Raising a lower bound with cutting planes, one fixed square at a time: 2 electrons in 4 orbitals of TiH₄ with its Ti–H5 bond stretched to 4.00 Å

TiH₄, tetrahedral at the metal, with its Ti–H5 bond stretched from 1.73 to 4.00 Å. Bond lengths in Å: Ti–H4 1.73. We keep 2 electrons in 4 localized RHF/def2-SVP orbitals, and freeze the other 24. Filled in the mean field: 1 = σ(Ti–H4). Empty: 2 = d(Ti), 3 = d′(Ti), 4 = σ*(Ti–H4).

Let a_p and b_p remove an up and a down electron from orbital p, and E_pq = a_p†a_q + b_p†b_q. Then H = Σ h_pq E_pq + ½ Σ (pq|rs) (E_pq E_rs − δ_qr E_ps) is defined by these rounded integrals, with h_pq = h_qp and (pq|rs) = (qp|rs) = (rs|pq). Any others are set to zero. That can drop small repulsion integrals, apart from their mean field, which we add to h. With that and the rounding, this H is only a model of the active space. Energies are in millihartree.
h11 = −1048, h22 = −716, h33 = −715, h44 = −590, h14 = 82, h24 = −2, h34 = 3
(11|11) = 529, (11|22) = 371, (11|33) = 371, (11|44) = 406, (22|22) = 635, (22|33) = 580, (22|44) = 446, (33|33) = 635, (33|44) = 444, (44|44) = 422
(12|12) = 9, (13|13) = 9, (14|14) = 114, (23|23) = 28, (24|24) = 12, (34|34) = 13
(11|14) = −82, (22|12) = 4, (22|14) = 106, (22|24) = 2, (33|12) = −4, (33|14) = 105, (33|24) = −3, (44|14) = 14, (44|23) = 2
(12|24) = 7, (13|23) = −3, (13|34) = 8, (23|34) = −2

E₀ is the lowest energy of this finite-basis H for 2 electrons with total spin 0. ⟨H⟩ is linear in the moments γ_pq = ⟨E_pq⟩ and Γ(pq|rs) = ⟨E_pq E_rs⟩ − δ_qr γ_ps, the spin-free one- and two-electron reduced density matrices (RDMs). As H is real, we can take the state to be real, with γ_pq = γ_qp and Γ(pq|rs) = Γ(rs|pq) = Γ(qp|sr). Minimizing ⟨H⟩ over all values of the moments that meet a chosen set of necessary conditions is a semidefinite program, and gives a lower bound (the variational 2-RDM method, or bootstrap).

Our operators are the excitations E_pq, the triplet excitations M_pq = √6 b_p†a_q, the singlet pairs S_pq = b_q a_p + b_p a_q, the triplet pairs T_pq = √6 a_q a_p, the hole pairs S† and T†, and c_p = √2 a_p and c†. The square roots only clear fractions. Averaging a state over all directions of its spin leaves γ and Γ unchanged, so we always do so, for trial states too. Then γ and Γ determine the averages of our operators' products. Normal ordering gives
⟨M_pq†M_rs⟩ = 3δ_pr γ_qs − Γ(qp|rs) − 2Γ(qs|rp)
⟨S_pq†S_rs⟩ = Γ(pr|qs) + Γ(ps|qr)

The N-representability conditions that we impose are:
- Sum rules, two for the number of electrons and one for the total spin: Σ γ_pp = 2, Σ_r Γ(pq|rr) = γ_pq and Σ_r Γ(pr|rq) = γ_pq.
- Box bounds: 0 ≤ γ_pp ≤ 2, 0 ≤ Γ(pp|qq) ≤ 4, and any other γ is within ±1 and Γ within ±2.
- ⟨A†A⟩ ≥ 0 for each single operator A above.
- The square O†O has ⟨O†O⟩ ≥ 0 for every real combination O of the operators in a chosen basis, so that their moment matrix ⟨A†B⟩ is positive semidefinite. It has a block for each type of operator, and the constant 1 counts as type E. Complete blocks give the P (S, T), Q (S†, T†) and G (E, M) conditions. With only two electrons, P alone would already be exact.

This H is small enough to diagonalize, so we do that first. To make a trial state, we take the main kets of the exact lowest state, and optimize and round their amplitudes. This trial state, which we don't normalize, gives an upper bound. In its kets, pq creates the singlet pair a_p†b_q† + a_q†b_p†, and pp creates a_p†b_p†.
ψ = 200|11⟩ − 29|44⟩ + 6|14⟩ − 2|22⟩ − 2|33⟩
Its energy is U ≈ −1583.675, and its correlation energy, counted from its first ket, is 16.7. The orbitals hold 1.96, 0.00, 0.00 and 0.04 electrons. By the gap we mean U minus the lower bound, and by a gain or loss a rise or fall of the lower bound. We also solve with complete blocks beforehand, and use that bound and E₀ to judge our progress and decide when to stop.

We start with the operators that come nearest to annihilating ψ, those whose ⟨A†A⟩ in ψ is under 0.7 times its average over all states with this number and spin:
Block E: all but the constant, E11, E21, E31 and E41
Block M: all but M21, M31 and M41
Block S: all but S11
Block S†: S11†, S12†, S13†, S14†
Block T†: T12†, T13†, T14†
Block c: all but c1
Block c†: c1†
The bound is then −1831.0.

Instead of enlarging the basis, we now add cutting planes: single conditions ⟨O†O⟩ ≥ 0, in which O has up to 4 terms with fixed coefficients. The most violated cut on a few operators is the lowest eigenvector of their moment matrix at the minimizer. We also try 1 − θ times that matrix plus θ times the trial state's, which favours an O that nearly annihilates ψ. The eigenvectors are scaled and rounded to integers.

If the square averages to −v at the minimizer and to s in ψ, then moving the minimizer a fraction v/(v + s) of the way to ψ satisfies the cut. So its gain has the ceiling gap × v/(v + s). At each step we search all the operators, in the basis or not, for small sets that give a violated cut, and shortlist up to ten by cheap estimates that use ψ. We make their cuts for θ = 0, 0.5, 0.8 and 0.95, and discard any that the minimizer satisfies. We try the rest by solving again, and keep the best. Those that we show or work through are picked afterwards: the winner, and a random sample that favours cuts from the same set. Choices are made before rounding, and ties or very near ties are broken arbitrarily. Gains, losses and computed bounds follow from the rounded gaps, so a very small gain or loss shows as zero. Moments, matrix entries, weights and other diagnostics are each rounded from unrounded values, so they can disagree in the last digits, or show as zero when small. Numbers are computed in floating point unless they are called proved. Proved bounds are rounded outwards, and the windows between them come from the printed numbers, as do percentages. By the minimizer we mean the optimal moments, taken near their analytic centre if they aren't unique.

The dual solution is a certificate: it writes ⟨H⟩ as the bound plus nonnegative terms, such as weighted squares. A term's slack is its value in ψ, so the slacks add up to the gap and show where the bound, or ψ, falls short. In a tight certificate, an operator's square can therefore have a large weight only if the operator nearly annihilates ψ. A certificate's split into squares isn't unique, so squares that we quote in different places can come from different splits.

Step 1. The gap is 247.3. We try 28 cuts, and show 6.
Slack in each block or other part of the certificate, leaving out any that rounds to zero: box bounds 234, single operators 6, E 2, M 3, S 2.
Terms with most slack, taking at most one from each block: 114(2 + Γ(14|14)) has 196.
The minimizer has Γ(14|14) = −2 (−0.28 in ψ; coefficient 114 in ⟨H⟩, counting every term with this moment). For A = M14 and B = M41,
⟨A†A⟩ = 3γ44 − 2Γ(11|44) − Γ(14|41) = 0
⟨A†B⟩ = −3Γ(14|14) = 6, ⟨B†B⟩ = 3γ11 − 2Γ(11|44) − Γ(14|41) = 6
In ψ, these entries are 0.123; 0.85, 5.86.
θ | O | ⟨O†O⟩ | in ψ | ceiling | gain
0 | 2A − B | −18 | 3.0 | 212 | 171.0
0.8 | 3A − B | −30 | 1.9 | 233 | 190.0
0.95 | 5A − B | −54 | 0.4 | 245 | 205.2
0.95 | 13 M13 − M31 | −150 | 4.4 | 240 | 17.3
0.95 | 4 S44 + 2 S33 + S11 | −44 | 0.6 | 244 | 121.5
0.8 | 3 S11† + S44† | −20 | 1.3 | 232 | 190.0
We keep the square of 5 M14 − M41. To see why M14 and M41 go together, note that M14|44⟩ = −M41|11⟩. These kets have amplitudes −29 and 200 in ψ, so they cancel in M14 − 0.14 M41. Its square averages to 0.0001 in ψ, against 0.12 for M14 alone.

Step 2. The gap is 42.1. We try 15 cuts, and show 7.
Terms with most slack: 9.0(2 + Γ(12|12)) has 18; 9.0(2 + Γ(13|13)) has 18.
The minimizer has Γ(12|12) = −2 (−0.02 in ψ; coefficient 9 in ⟨H⟩) and Γ(13|13) = −2 (−0.02 in ψ; coefficient 9 in ⟨H⟩). For A = S11, B = S22 and C = S33,
⟨A†A⟩ = 2Γ(11|11) = 4
⟨A†B⟩ = 2Γ(12|12) = −4, ⟨B†B⟩ = 2Γ(22|22) = 0
⟨A†C⟩ = 2Γ(13|13) = −4, ⟨B†C⟩ = 2Γ(23|23) = 0, ⟨C†C⟩ = 2Γ(33|33) = 0
In ψ, these entries are 3.91; −0.04, 0.0004; −0.04, 0.0004, 0.0004.
θ | O | ⟨O†O⟩ | in ψ | ceiling | gain
0 | A + B + C | −12 | 3.8 | 32 | 27.0
0.8 | 2B + 2C + A | −28 | 3.6 | 37 | 31.5
0.95 | 7B + 7C + A | −108 | 2.9 | 41 | 34.7
0 | 2 E13 + E31 | −6.0 | 1.9 | 32 | 13.5
0.5 | 2 M12 − M21 | −18 | 5.6 | 32 | 13.5
0.8 | 4 M13 − M31 | −42 | 5.4 | 37 | 15.7
0.5 | 2 S11† + S22† + S33† | −24 | 8.0 | 32 | 27.0
We keep the square of 7 S22 + 7 S33 + S11. Since S33 takes an electron from the nearly empty d′(Ti), it nearly annihilates ψ, and its square averages to only 0.0004 there.

Step 3. The gap is 7.41. We try 15 cuts, and show 6.
Slack by part: box bounds 0.6, single operators 1.9, E 0.6, M 0.7, cuts 2.6, S 0.6, S† 0.2, T† 0.1, c 0.1.
The minimizer has Γ(44|44) = 0 (0.04 in ψ). For A = S44 and B = S11,
⟨A†A⟩ = 2Γ(44|44) = 0
⟨A†B⟩ = 2Γ(14|14) = −0.40, ⟨B†B⟩ = 2Γ(11|11) = 4
In ψ, these entries are 0.0822; −0.5669, 3.91.
θ | O | ⟨O†O⟩ | in ψ | ceiling | gain
0 | 9A + B | −3.2 | 0.36 | 6.7 | 4.85
0.5 | 8A + B | −2.4 | 0.10 | 7.1 | 5.45
0.8 | 7A + B | −1.6 | <0.01 | 7.4 | 6.20
0 | 9 M14 − M41 | −4.8 | 0.55 | 6.6 | 4.85
0.8 | 40 S33 + S11 | −7.4 | 1.4 | 6.2 | 0.00
0 | 9 S11† + S44† | −3.2 | 0.43 | 6.5 | 3.47
We keep the square of 7 S44 + S11. Note that S44|44⟩ = S11|11⟩. These kets have amplitudes −29 and 200 in ψ, so they cancel in S44 + 0.14 S11. Its square averages to 0.00010 in ψ, against 0.082 for S44 alone.

Step 4. The gap is 1.209. We try 20 cuts, and show 7.
Terms with most slack: the square of S22 + S33 + 0.14 S11 with weight 16 has 0.93.
The minimizer has Γ(14|14) = −0.33 (−0.28 in ψ; coefficient 114 in ⟨H⟩) and Γ(12|12) = −0.07 (−0.02 in ψ; coefficient 9 in ⟨H⟩). For A = S44, B = S22, C = S33 and D = S11,
⟨A†A⟩ = 2Γ(44|44) = 0.111
⟨A†B⟩ = 2Γ(24|24) = −0.0015, ⟨B†B⟩ = 2Γ(22|22) = 0
⟨A†C⟩ = 2Γ(34|34) = −0.0015, ⟨B†C⟩ = 2Γ(23|23) = 0.000, ⟨C†C⟩ = 2Γ(33|33) = 0.000
⟨A†D⟩ = 2Γ(14|14) = −0.665, ⟨B†D⟩ = 2Γ(12|12) = −0.14, ⟨C†D⟩ = 2Γ(13|13) = −0.139, ⟨D†D⟩ = 2Γ(11|11) = 3.88
In ψ, these entries are 0.082; 0.0057, 0.0004; 0.0057, 0.0004, 0.0004; −0.567, −0.039, −0.039, 3.91.
θ | O | ⟨O†O⟩ | in ψ | ceiling | gain
0 | 4A + 3B + 3C + D | −1.4 | 0.51 | 0.89 | 0.312
0.5 | 5A + 4B + 4C + D | −2.3 | 0.15 | 1.13 | 0.955
0.8 | 6A + 5B + 5C + D | −3.1 | <0.01 | 1.21 | 1.152
0.5 | 13 M14 − 2 M41 | −0.50 | 0.078 | 1.05 | 0.070
0.95 | 14 S33 + 13 S44 + 2 S11 | −8.7 | <0.01 | 1.21 | 0.000
0.95 | 34 S44 + 5 S11 | −1.0 | 0.02 | 1.19 | 0.081
0 | 6 S11† + S44† | −0.11 | 0.10 | 0.63 | 0.050
We keep the square of 6 S44 + 5 S22 + 5 S33 + S11. Since S22 takes an electron from the nearly empty d(Ti), it nearly annihilates ψ, and its square averages to only 0.0004 there.

Step 5. The gap is 0.057. We try 20 cuts, and show 7.
Slack by part: M 0.001, cuts 0.054, S 0.002.
Terms with most slack: the square of M14 − 0.2 M41 with weight 2.8 has 0.049.
The minimizer has Γ(14|14) = −0.33 (−0.28 in ψ; coefficient 114 in ⟨H⟩). For A = S44 and B = S11,
⟨A†A⟩ = 2Γ(44|44) = 0.11084
⟨A†B⟩ = 2Γ(14|14) = −0.6650, ⟨B†B⟩ = 2Γ(11|11) = 3.879
In ψ, these entries are 0.082207; −0.56695, 3.910.
θ | O | ⟨O†O⟩ | in ψ | ceiling | gain
0 | 6A + B | −0.11 | 0.066 | 0.036 | 0.031
0.5 | 13A + 2B | −0.33 | 0.052 | 0.049 | 0.043
0.8 | 20A + 3B | −0.55 | 0.039 | 0.053 | 0.046
0.95 | 34A + 5B | −1.0 | 0.02 | 0.056 | 0.049
0.5 | 7 M14 + 6 M11 − M41 | −2.3 | 0.16 | 0.053 | 0.000
0.95 | 8 S44 + 6 S14 + S11 | −1.5 | <0.01 | 0.057 | 0.000
0 | 6 S11† + S44† | −0.079 | 0.10 | 0.025 | 0.022
We keep the square of 34 S44 + 5 S11.

With 5 cuts, the bound is −1583.683 and the gap is 0.008. We stop here, because the gap meets our target of 0.053. We did try 16 more cuts, which would have gained up to 0.000, but we leave them out. These are the cuts' weights in the final certificate, and what each is now worth:
step | gain when added | weight now | loss if removed now
1 | 205.2 | 0 | 0.000
2 | 34.7 | 0 | 0.000
3 | 6.20 | 2.5 | 0.294
4 | 1.152 | 0.45 | 1.120
5 | 0.049 | 0.049 | 0.049
Putting the cuts' terms into the basis instead (2 more operators), so that the solver can choose the coefficients, leaves a gap of 0.002.

Completing every block, which gives all of P, Q and G, would leave a gap of 0.002. Adding the T1 and T2 conditions as well, ⟨O†O + OO†⟩ ≥ 0 for every cubic O, would leave 0.002.

The sum-of-squares certificate for the conditions that we chose, rounded to rational numbers and verified in exact arithmetic, proves E₀ ≥ −1583.683.

With the trial state, we have proved −1583.683 ≤ E₀ ≤ −1583.674, a window of 0.009, or 0.054% of ψ's correlation energy. Our earlier diagonalization gave E₀ ≈ −1583.677, so the lower bound is off by 0.006 and the upper by 0.003.